Zero-point energy of ²⁴Mg³¹P from local energies

The ⁴Σ⁻ state of ²⁴Mg³¹P, not rotating and with electron spin ignored, is modelled in cm⁻¹ on the whole line by

H = −4.502 d²/dx² + V, V = 4743y² + 1100y³ + 280y⁴, y = 1 − e⁻ˣ < 1.

Here x = 1.9(r − 2.561) for a bond length r in Å, and the reduced mass 13.518 u gives the kinetic coefficient K = 4.502. V was fitted to B3LYP/def2-TZVPP energies from 2.25 to 3.16 Å (rms error 0.9 cm⁻¹ about its unrounded minimum) and made to keep a single well outside that range; the rounded numbers define H.

Enclose the lowest eigenvalue E₀, and test the spectroscopic formulas for ²⁴Mg³¹P against it. All claims are about this model, not about experiment.

Bounds, including any figure marked "at least", are rounded outwards (lower ones down, upper ones up). Slacks and percentages come from the printed numbers.

Expanding, V = 4743(x² − 0.7681x³ + 0.2945x⁴ + …). Perturbation theory then gives levels Y₀₀ + ωₑ(v + ½) − ωₑxₑ(v + ½)², with ωₑ = 2√(4.502·4743) = 292.25322, ωₑxₑ = 2.99121 and Dunham's constant Y₀₀ = −0.08382.

A Morse curve D(y − η)² has levels (2v + 1)√(KD)(1 − η) − K(v + ½)². With D = 3684.9 and η = −0.006, V minus that curve is about −0.1327 − 44.22y + 1058y² + 1100y³ + 280y⁴, which is at least −0.59 (lowest at y = 0.020). So

E₀ ≥ √(4.502·3684.9)·1.006 − 4.502/4 − 0.59 ≥ 127.85.

For A = d/dx + W(y), H = K A†A + U with U = V − KW² + K(1 − y)dW/dy, so E₀ ≥ min U. A linear W repeats the Morse comparison. A term wy² in W would cancel the 1100y³ at w ≈ 3.77, and keeps U bounded below for |w| < √(280/4.502) = 7.89. Take

W = −0.38394 + 32.41y + 3.753y²,
U ≈ 145.246 − 0.07658y − 6.755y² + 4.801y³ + 216.6y⁴.

U has minima 145.193 at y = −0.131 and 145.193 at y = 0.120, so E₀ ≥ 145.19. That removes 99% of the Morse bound's slack. It is still 0.11 under the best upper bound below, 145.2968639. In an uncertified grid solution the discarded K⟨A†A⟩ accounts for 0.00023 cm⁻¹, and the rest is the mean of U above the bound.

From above, take φ = exp(−32.07x − 32.4e⁻ˣ). Integrating by parts, 64.8⟨yⁿ⁺¹⟩ = (0.66 − n)⟨yⁿ⟩ + n⟨yⁿ⁻¹⟩, so ⟨y⟩ = 0.01019, ⟨y²⟩ = 0.0153787, ⟨y³⟩ = −3.66×10⁻⁶ and ⟨y⁴⟩ = 0.0007121. The kinetic energy is 4.502·32.07/2, and

E₀ ≤ ⟨H⟩ ≈ 72.1896 + 72.9410 − 0.0040 + 0.1994, at most 145.326.

The local energy Hφ/φ ≈ 145.375 − 49.59y + 16.98y² + 1100y³ + 280y⁴ has variance σ² = 25.536. Also V ≥ 3720(y + 0.017)² − 4.8, which puts E₁ above 379.9. Temple's inequality, E₀ ≥ ⟨H⟩ − σ²/(E₁ − ⟨H⟩), then lowers ⟨H⟩ by 25.536/(379.9 − 145.326) ≈ 0.1089, to E₀ ≥ 145.217.

Now multiply φ by a polynomial F(y). Any positive ψ gives Barta's bound E₀ ≥ min Hψ/ψ, which is the factorization with W = −ψ′/ψ; a linear program chooses F for it. Temple's bound uses the F of lowest energy (Ritz's). Each slack is the distance below 145.2968639, relative to the anharmonic shift |E₀ − ωₑ/2| = 0.830.

degree ≤ | Barta | slack | Temple | slack | Ritz (upper) | time
0 | −6596.54 | 812000% | 145.217 | 9.6% | 145.326 | 200 ms
2 | −2575.88 | 328000% | 145.221 | 9.1% | 145.326 | 500 ms
4 | −386.66 | 64100% | 145.29626 | 0.073% | 145.29697 | 500 ms
6 | 144.99 | 37% | 145.2968591 | 0.00058% | 145.2968646 | 700 ms
8 | 145.2937 | 0.38% | 145.2968635 | 4.8×10⁻⁵% | 145.2968639 | 2.7 s

Barta's certificate for degree ≤ 6 is F = 1 + 0.0558y + 0.0332y² − 1.2622y³ − 0.6699y⁴ + 0.7479y⁵ + 1.1216y⁶. Its local energy dips to 145.083 at y = −2.699, 144.998 at y = −0.608, 144.993 at y = −0.098 and 144.995 at y = 0.139, while φ has an rms width of 0.12 in y. Sturm's theorem shows that neither F nor (H − 144.99)(Fφ)/φ has a root with y ≤ 1.

Barta's bound passes Temple's for φ alone at degree 8. For ²⁴Mg³¹P the best enclosure is 145.2968635 ≤ E₀ ≤ 145.2968639 cm⁻¹. Hence ωₑ/2 = 146.127 is too high by at least 0.82, ωₑ/2 − ωₑxₑ/4 = 145.3788 is too high by at least 0.081 and ωₑ/2 − ωₑxₑ/4 + Y₀₀ = 145.29499 is too low by at least 0.0018.

Gaps and ratios use the printed bounds unless stated. Intermediate decimals and uncertified values are each rounded from full precision. The final lower bound is the table's at degree 8, and the worked certificates are lower rungs.